Consistent marginals for the spin-2 Heisenberg chain with single-ion anisotropy and off-diagonal exchange

Each site n ∈ ℤ has a spin Sₙ of length 2 (ħ = 1), and

H = Σₙ [Sₙ·Sₙ₊₁ − 0.25 (Sᶻₙ)² + 0.25 (SᶻₙSˣₙ₊₁ + SˣₙSᶻₙ₊₁)].

Bound the ground-state energy per site, e, by requiring a cluster's density matrix to look translation invariant.

Gaps and percentages come from the printed, rounded numbers, unless stated otherwise.

On S₁S₂S₃, sharing each term equally among its copies gives

K = (1/2) (S₁·S₂ + S₂·S₃) − (1/12) [(Sᶻ₁)² + (Sᶻ₂)² + (Sᶻ₃)²] + (1/8) (Sᶻ₁Sˣ₂ + Sˣ₁Sᶻ₂ + Sᶻ₂Sˣ₃ + Sˣ₂Sᶻ₃),

whose translates add up to H. The lowest of the 125 levels of K is −6.2145. So e ≥ −6.215 (bounds are verified and rounded outwards). Averaged over translations, the true state has the same reduced density matrix (marginal) on S₁S₂ and S₂S₃, and minimizing ⟨K⟩ under that condition raises the bound to −6.097. To see what matters, each row below requires one more operator to have the same mean on all its copies in the cluster. Each was picked for its gain and simplicity, from up to 13 tried at that step.

operator | copies' means in the previous optimal density matrix | e ≥ | part of the full gain so far | lost if only this row is dropped (from unrounded values)
(Sᶻₙ)² | 2.94, 2.75, 2.94 | −6.203 | 10% | 31%
Sˣₙ(Sᶻₙ₊₁)³ | −4.78, −4.01 | −6.190 | 21% | 4%
SᶻₙSˣₙ₊₁ + SˣₙSᶻₙ₊₁ | −2.74, −2.89 | −6.181 | 29% | 0.3%
SᶻₙSˣₙ₊₁ | −1.443, −1.398 | −6.177 | 32% | 6%
(Sᶻₙ)³Sˣₙ₊₁ | −4.51, −4.67 | −6.171 | 37% | 3%
Sᶻₙ(Sᶻₙ₊₁)³ | −8.777, −8.755 | −6.170 | 38% | 0.7%
(Sˣₙ)² | 1.994, 1.975, 2.003 | −6.170 | 38% | 0.5%

The multipliers of these conditions add terms that cancel between translates. Rounded, they give the certificate

K′ = 0.5 S₁·S₂ + 0.5 S₂·S₃ + 0.08 (Sᶻ₁)² − 0.65 (Sᶻ₂)² + 0.32 (Sᶻ₃)² + 0.22 (Sᶻ₁Sˣ₂ + Sˣ₁Sᶻ₂) + 0.03 (Sᶻ₂Sˣ₃ + Sˣ₂Sᶻ₃) − 0.08 Sˣ₁(Sᶻ₂)³ + 0.08 Sˣ₂(Sᶻ₃)³ − 0.34 Sᶻ₁Sˣ₂ + 0.34 Sᶻ₂Sˣ₃ + 0.06 (Sᶻ₁)³Sˣ₂ − 0.06 (Sᶻ₂)³Sˣ₃ − 0.06 Sᶻ₁(Sᶻ₂)³ + 0.06 Sᶻ₂(Sᶻ₃)³ + 0.02 (Sˣ₁)² − 0.06 (Sˣ₂)² + 0.04 (Sˣ₃)².

The lowest of the 125 levels of K′ is −6.1704. So e ≥ −6.171. The last row's −6.170 uses the multipliers before rounding, and the full −6.097 uses all the conditions, in separate certificates.

Matrix-product states of bond dimension χ give e ≤ −6.032 (χ = 2), −6.053 (χ = 4) and −6.054 (χ = 8 to 32). The best product state found has −5.694, so the correlation energy is about 0.360. The table's three lower bounds impose no condition, equal means for the terms of H, and equal marginals. The gap from the third to −6.054 is given relative to the correlation energy.

cluster | states | no condition | terms of H | marginals | gap | time
S₁S₂ | 25 | −6.748 | −6.748 | −6.748 | 193% | 0.02 s
S₁S₂S₃ | 125 | −6.215 | −6.203 | −6.097 | 12% | 0.2 s

Hence −6.097 ≤ e ≤ −6.054. The lower bound comes from the marginals on S₁S₂S₃, by a separate certificate that is not printed. On S₁S₂S₃, operators outside H close 71% of the gap left at −6.203.

uncertified mean | optimum on 3 spins | trial state
Sₙ·Sₙ₊₁ | −4.663 | −4.575
(Sᶻₙ)² | 2.811 | 2.911
SᶻₙSˣₙ₊₁ + SˣₙSᶻₙ₊₁ | −2.921 | −3.008
Sˣₙ(Sᶻₙ₊₁)³ | −4.808 | −4.950
SᶻₙSˣₙ₊₁ | −1.461 | −1.504
(Sᶻₙ)³Sˣₙ₊₁ | −4.808 | −4.950
Sᶻₙ(Sᶻₙ₊₁)³ | −9.049 | −9.540
(Sˣₙ)² | 1.853 | 1.939

The optimum has entropy under 0.01 bits on S₁S₂S₃ but 1.59 on S₁S₂, a drop that no translation-invariant state can have.

With coefficient g on O = SᶻₙSˣₙ₊₁ + SˣₙSᶻₙ₊₁, equal marginals within S₁S₂S₃ and freshly optimized trial states with χ ≤ 16 give:

g | e ≥ | e ≤ | product state | gap | ⟨O⟩ at the optimum | in the trial state
0.125 | −5.782 | −5.714 | −5.250 | 15% | −1.978 | −2.304
0.25 | −6.097 | −6.054 | −5.694 | 12% | −2.921 | −3.008
0.375 | −6.485 | −6.451 | −6.172 | 12% | −3.251 | −3.312
0.5 | −6.904 | −6.877 | −6.661 | 13% | −3.442 | −3.488
0.75 | −7.794 | −7.776 | −7.650 | 14% | −3.659 | −3.689